A moment bootstrap for the Hubbard model on a two-dimensional net with hexagons, 8-rings and four sites per cell at n = 1

Spin-½ electrons move on an infinite two-dimensional lattice with sites A, B, C and D in each cell. Each cell's bonds, with the far end's cell offset in brackets, are of four types:
  α: A–C, C–D(1,0)
  β: B–C
  γ: B–D, B–A(1,0)
  δ: C–C(1,1)
Coordination numbers are 2 for A and D, 3 for B, and 5 for C.

  H = −Σ_bonds t T_ij + Σ_sites (U/2) q_i²,

with T_ij = Σ_σ (c†_iσ c_jσ + h.c.) and q_i = n_i − 1. Here t = 1 and U = 4. There is n = 1 electron per site, and e is the ground-state energy per site. Which families of operators raise the lower bound on e most?

Bounds on e are rounded outwards (lower ones down, upper ones up). Gaps and percentages come from the rounded bounds.

For any operators O_a, the matrix ⟨O_a† O_b⟩ is positive semidefinite. The expectation values (moments) of a ground state averaged over the symmetries of H, particle–hole included, obey this. So the least energy of all symmetric moments that do, and that have the given density, is a lower bound, which a sum of squares certifies. Sites are named by position, so B10 is site B of cell (1,0). The equations of motion
  [c↑(A10), H] = −[c↑(B00) + c↑(C10)] + 4(n↓(A10) − ½) c↑(A10),
  [c↑(B00), H] = 4(n↓(B00) − ½) c↑(B00) − [c↑(C00) + c↑(D00) + c↑(A10)],
  [c↑(C11), H] = −[c↑(C00) + c↑(A11) + c↑(B11) + c↑(D21) + c↑(C22)] + 4(n↓(C11) − ½) c↑(C11)
suggest which O to try.

Positive density matrices on single bonds, kept throughout, give e ≥ −2.1623. At that optimum the amplitudes g = ⟨c†_i↑ c_j↑⟩ around site C have Σg² = 5 × 0.4744² ≈ 1.125, above Pauli's limit ⟨n↑⟩(1 − ⟨n↑⟩) = 0.500 × 0.500 ≈ 0.250. Operators are taken from windows: those of radius 0 to 2, counted in bonds, around the sites B00 C00 hold 2, 8 and 20 sites. Taking as O every c_i and c†_i in the largest window gives −1.3406. That optimum has Σg² = 2 × 0.272² + 0.232² + 2 × 0.149² ≈ 0.246. The site is empty, spin up, spin down or doubly occupied with probabilities 0.041, 0.459, 0.459 and 0.041, for which Cauchy–Schwarz allows 0.459(√0.041 + √0.041)² ≈ 0.075, so no state has these moments. Adding b_iσ = (2n_i,−σ − 1)c_iσ gives −0.9000. With windows of radius 0, 1 and 2 this bound is −2.1623, −1.0241 and −0.9000.

Upper bounds come from trial states. Uncorrelated sites, filled at random so as to minimize just the on-site terms, have energy 0. A Hartree–Fock state in a doubled cell (local spins up to 0.39, hardly any net spin) gives e ≤ −0.6531. Separate strips holding 11/12 of the bonds, in matrix-product states of bond dimension 120, give e ≤ −0.6713. A gap is the distance from a lower bound to −0.6713, relative to the energy 0.6713 gained over the uncorrelated sites.

Each round now tries every remaining family and keeps the best. One-site operators fill the window of radius 2, and the others that of radius 1, which has 7 bonds. Here a pair i, j is a bond; a triple i, j, k is any three connected sites; l is two bonds from i; S is the spin. Adjoints and all spin components are included. The 4-site ρ is the density matrix of the sites A00 B00 C00 D00 and B00 C00 B11 C11. A ground state also has ⟨[H, O]⟩ = 0, which is tried for number-conserving O of low degree whose equation needs no new moments. Trials above a size limit were skipped. Each entry is the rise of the rounded lower bound, in percent of the distance 0.2287 from −0.9000 to the upper bound, and 0 stands for anything under 0.05.
family | new moments at first | round 1 | round 2 | round 3 | round 4 | round 5 | round 6
{n_i, n_i², S_i, c†_i c_j} | 211 | 0 | 0 | 0 | 0 | 0.2 | 0
{c_i c_i, c_i c_j} | 65 | 0 | 0 | 0 | 0 | 0.1 | 0.1
q_i c_j | 105 | 4.5 | 0.7 | 0.3 | 0.7 | 1.2 | kept
S_i c_j | 111 | 12.1 | kept | kept | kept | kept | kept
c†_i c_j c_j | 101 | 0.6 | 1.2 | 0.5 | 0.8 | 0.9 | 1.9
S_i b_j | 111 | 7.4 | 5.9 | kept | kept | kept | kept
c†_i c_j c_k | 707 | 1.8 | 1.5 | 0.8 | kept | kept | kept
q_i q_j c_k | 493 | 0 | 0 | 0 | not tried | not tried | not tried
S_i S_l | 66 | 0 | 0 | 0 | 0 | 0 | 0
4-site ρ | 720 | 0 | 0.6 | 0.3 | not tried | not tried | not tried
⟨[H, O]⟩ = 0 | 0 | 0 | 0.3 | 0.2 | 2.9 | kept | kept
Once c†_i c_j c_k is in, the gain from ⟨[H, O]⟩ = 0 grows from 0.2% to 2.9%. Once q_i c_j is in, the gain from c†_i c_j c_j grows from 0.9% to 1.9%. Most of what q_i c_j offered in round 1 is also supplied by S_i c_j.

In the ladder each row adds to those above it. The last columns are some uncertified means at one optimum. Sums and limits use their unrounded values.
added | moments | largest matrix | seconds for this solve alone | lower bound | gap | T_ij on α | T_ij on β | T_ij on γ | T_ij on δ | S_i·S_j on β | Σg² | its Cauchy–Schwarz limit
bonds only | 27 | 4 | <0.1 | −2.1623 | 222% | 1.897 | 1.897 | 1.897 | 1.897 | −0.494 | 1.125 | 0.225
c_i | 45 | 20 | <0.1 | −1.3406 | 99.7% | 1.087 | 0.929 | 1.231 | 0.597 | −0.610 | 0.246 | 0.075
b_i | 105 | 40 | <0.1 | −0.9000 | 34% | 0.894 | 0.733 | 1.050 | 0.677 | −0.320 | 0.191 | 0.202
S_i c_j | 216 | 54 | <0.1 | −0.8723 | 30% | 0.910 | 0.700 | 1.063 | 0.696 | −0.154 | 0.195 | 0.215
S_i b_j | 340 | 68 | 0.1 | −0.8589 | 28% | 0.915 | 0.717 | 1.059 | 0.687 | −0.137 | 0.196 | 0.216
c†_i c_j c_k | 1231 | 146 | 2 | −0.8571 | 28% | 0.914 | 0.713 | 1.063 | 0.690 | −0.124 | 0.196 | 0.216
⟨[H, O]⟩ = 0 | 1231 | 146 | 2 | −0.8505 | 27% | 0.906 | 0.709 | 1.052 | 0.701 | −0.122 | 0.195 | 0.219
q_i c_j | 1374 | 160 | 2 | −0.8478 | 26% | 0.908 | 0.711 | 1.052 | 0.700 | −0.116 | 0.196 | 0.221
c†_i c_j c_j | 1529 | 174 | 3 | −0.8434 | 26% | 0.910 | 0.701 | 1.056 | 0.694 | −0.116 | 0.194 | 0.220
A spin with five neighbours has Σ_j S_i·S_j ≥ −1.75. In the row 'b_i', site C holds a spin with probability 0.718, which allows −1.257, yet the sum is −1.706. The later rows respect this to 0.01 at that site.

From the bound −0.8434 after round 6, leaving out c_i costs 0.0737; b_i costs 0.0689; S_i c_j costs 0.0206; ⟨[H, O]⟩ = 0 costs 0.0089; c†_i c_j c_k costs 0.0086; q_i c_j costs 0.0051; c†_i c_j c_j costs 0.0044; S_i b_j costs 0.0017.

The gap 0.1721 of the best bound splits among the terms of H by the difference of their uncertified means:
term | coefficient per site | mean in the bound | in the best trial state | part of the gap
q_i² on A and D | 1 | 0.1944 | 0.1766 | −0.0178
q_i² on B | 0.5 | 0.2625 | 0.2447 | −0.0089
q_i² on C | 0.5 | 0.3256 | 0.2717 | −0.0270
T_ij on α bonds | −0.5 | 0.9098 | 0.7770 | 0.0664
T_ij on β bonds | −0.25 | 0.7006 | 0.8072 | −0.0267
T_ij on γ bonds | −0.5 | 1.0561 | 0.8679 | 0.0941
T_ij on δ bonds | −0.25 | 0.6944 | 0.3277 | 0.0917
These approximate parts add up to 0.1718.

Result: −0.8434 ≤ e ≤ −0.6713, a gap of 26%. The best mean-field energy found, −0.6531, is too high by 0.0182 to 0.1903.